Weighted clusters for the mixed-field Ising antiferromagnet on the ruby lattice, J = (1, 1), g = 1, h = 2

Spins 1/2 with Pauli matrices X, Y, Z sit on the infinite ruby lattice (3.4.6.4). Its 2D cell has six sites (A1 to A6), and A4(0,1) is A4 shifted by (0,1) cells. Each cell's twelve bonds form two symmetry classes:
class 1, J₁ = 1: A1–A3, A1–A6, A2–A4, A2–A5, A3–A6, A4–A5 (making triangles)
class 2, J₂ = 1: A1–A2, A1–A4(0,1), A2–A3(−1,0), A3–A5(0,1), A4–A6(−1,0), A5–A6 (making hexagons)
H = Σ J ZᵢZⱼ − h Σ Xᵢ − g Σ Zᵢ counts each bond once, with g = 1 and h = 2. Bound the ground-state energy per site, e.

Bounds are rounded outwards (lower ones down, upper ones up). Unless stated otherwise, gaps and percentages come from the printed numbers.

Let z₁, z₂ be the means of ⟨ZZ⟩ over each class, x that of ⟨X⟩ over the sites and m that of ⟨Z⟩ over the sites. Then e = z₁ + z₂ − 2x − m. A site's X term anticommutes with its half of its bonds plus its Z term, of norm 3. Their squares add, so e ≥ −√(2² + 3²) ≥ −3.6056.

Any state bounds e from above. These repeat a unit along the given cell vectors, perhaps with commuting or disjoint gates on top, so that interval arithmetic can evaluate them on the infinite lattice.
optimized unit | repeated by | e ≤
18 unentangled spins | (1,1) (1,−2) | −2.1801
twelve spins with 24 commuting gates exp(−iθSᶻSᶻ), one a bond, in local axes | (1,0) (1,−2) | −2.2733
one 15-site and one 3-site cluster | (1,1) (1,−2) | −2.2524
two 12-site clusters joined by six 4-site gates | (2,0) (0,2) | −2.2970

For Anderson's cluster bound, spread one cell's total couplings, 6 for z₁, 6 for z₂, −12 for x and −6 for m, over the matching terms in a cluster, to make an operator W. Averaged over its symmetry copies, ⟨W⟩ = 6e in the ground state, so e ≥ λ/6 for its lowest eigenvalue λ. The weights can be tuned, and other terms added with weights that cancel over equivalent places, since neither changes that average. These are five of 38 clusters tried with tuned weights, each the best trade-off of bound and simplicity in its size range, except III, picked as a weaker contrast:
I, A1 with its four neighbours: A1, A3, A6, A2, A4(0,1)
II, a class-2 bond with its six neighbours: A1, A2, A5, A6, A3, A4, A3(−1,0), A4(0,1)
III, a square with four of its six neighbours: A1, A2, A5, A6, A3(−1,0), A3(0,−1), A4(1,0), A4(0,1)
IV, a square with its six neighbours: A1, A2, A5, A6, A3, A4, A3(−1,0), A3(0,−1), A4(1,0), A4(0,1)
V, a class-1 triangle with its six neighbours and three further sites: A1, A3, A6, A2, A5, A2(1,0), A4(1,0), A4(0,1), A5(0,1), A4, A2(0,1), A5(1,0)

The table has certified lower bounds on e, with the number of free weights in brackets. The gap is from a row's best bound to the best trial state's energy, relative to that energy's magnitude, 2.2970.
cluster | sites | bonds by class | equal weights | tuned weights | added pair terms | added three-site terms | gap | seconds
I | 5 | 3+2 | −2.6897 | −2.4009 (5) | −2.3822 (11) | −2.3810 (15) | 3.7% | 0.2
II | 8 | 6+4 | −2.4888 | −2.3634 (10) | −2.3451 (43) | −2.3439 (171) | 2.0% | 18
III | 8 | 2+6 | −2.8118 | −2.5737 (3) | −2.5735 (8) | −2.5734 (12) | 12% | 0.4
IV | 10 | 6+6 | −2.4816 | −2.3454 (6) | −2.3383 (25) | −2.3371 (89) | 1.7% | 9
V | 12 | 12+6 | −2.4491 | −2.3461 (6) | −2.3424 (21) | not run | 2.0% | 10
On IV, tuned weights close 74% of the gap from −2.4816, added pair terms 3.8% and added three-site terms 0.65%. The 5 sites of I beat the 8 of III by 0.1924.

Number the sites of IV from 1 to 10. Each row's terms share its weight evenly.
for | terms | equal weight | mean in a ground state of that W | tuned weight
z₁ | 1–4, 2–3 | 2 | −0.461 | 2.5
z₁ | 1–5, 2–6, 3–6, 4–5 | 4 | −0.145 | 3.5
z₂ | 1–2, 3–4 | 2 | −0.548 | 3.1
z₂ | 1–10, 2–7, 3–8, 4–9 | 4 | −0.398 | 2.9
x | 1, 2, 3, 4 | −4.8 | 0.703 | −10.8
x | 5, 6 | −2.4 | 0.872 | −0.4
x | 7, 8, 9, 10 | −4.8 | 0.844 | −0.8
m | 1, 2, 3, 4 | −2.4 | −0.024 | −4.7
m | 5, 6 | −1.2 | 0.391 | −0.6
m | 7, 8, 9, 10 | −2.4 | 0.321 | −0.7
Equal weights let m be −0.024 on site 1 but 0.391 on the equivalent site 5. Tuning gives these two terms the weights −1.2 and −0.30, and both means become 0.126 in a mixture of the tuned W's lowest states. With these rounded weights, interval Cholesky factorization proves W ≥ −14.0742, so e ≥ −2.3457. The table's −2.3454 comes from a separate certificate, with the weights tuned to seven decimals.

That optimum still tells apart operators that the lattice makes equivalent. Added terms equalize the sets (a), (b) and (c) in turn, each the best of up to four tried, using three of the 19 further free weights.
set | added terms | mean just before its turn | weight
(a) | Y₁Y₃, Y₂Y₄ | −0.032 | 0.3
(a) | Y₅Y₉, Y₅Y₁₀, Y₆Y₇, Y₆Y₈ | −0.176 | −0.3
(b) | Y₁Y₄, Y₂Y₃ | 0.144 | −0.9
(b) | Y₁Y₅, Y₂Y₆, Y₄Y₅, Y₃Y₆ | 0.171 | 0.9
(c) | Z₁Z₆, Z₂Z₅, Z₃Z₅, Z₄Z₆ | 0.172 | 0.5
(c) | Z₁Z₉, Z₂Z₈, Z₃Z₇, Z₄Z₁₀ | 0.133 | −0.5
The ten earlier weights are now 1.7, 4.3, 3.1, 2.9, −10.4, −0.6, −1, −4.5, −0.8, −0.7. With this rounding, W ≥ −14.0386, so e ≥ −2.3398, a gain of 0.0059. With unrounded weights, the three steps bring 59%, 12% and 29% of the gain. The table's −2.3383 comes from a separate certificate, with all 25 free weights tuned to seven decimals.

The best lower bound is the table's entry for IV with added three-site terms, whose certificate isn't printed. So −2.3371 ≤ e ≤ −2.2970, which is 0.1169 to 0.1570 below the unentangled state's −2.1801. Diagonalizing 12 sites with periods (1,0) (1,−2) gives an uncertified −2.2979.
uncertified mean | optimum of cluster IV | best trial state | difference × coefficient in e
z₁ | −0.1927 | −0.1540 | 0.0387
z₂ | −0.3370 | −0.2222 | 0.1148
x | 0.8411 | 0.8912 | −0.1002
m | 0.1251 | 0.1383 | −0.0132
The last column adds up to 0.0401, which is cluster IV's gap.

Retuning cluster IV, without added terms, at other values of g gives these bounds, beside its uncertified means:
g | e ≥ | z₁ | z₂ | x | m
0.25 | −2.2869 | −0.22 | −0.39 | 0.83 | 0.03
0.5 | −2.2985 | −0.22 | −0.38 | 0.83 | 0.06
0.75 | −2.3180 | −0.21 | −0.37 | 0.84 | 0.09
1.25 | −2.3809 | −0.19 | −0.32 | 0.84 | 0.16
1.5 | −2.4247 | −0.17 | −0.29 | 0.84 | 0.19
2 | −2.5378 | −0.12 | −0.21 | 0.84 | 0.26
Used as a trial state at another g, the original ground state has energy e + (−m)(g − 1), which can't be below that row's bound. Since e ≤ −2.2970, g = 2 gives m ≤ (−2.5378 + 2.2970)/(−1) ≤ 0.241 and g = 0.25 gives m ≥ (−2.2869 + 2.2970)/0.75 ≥ 0.013.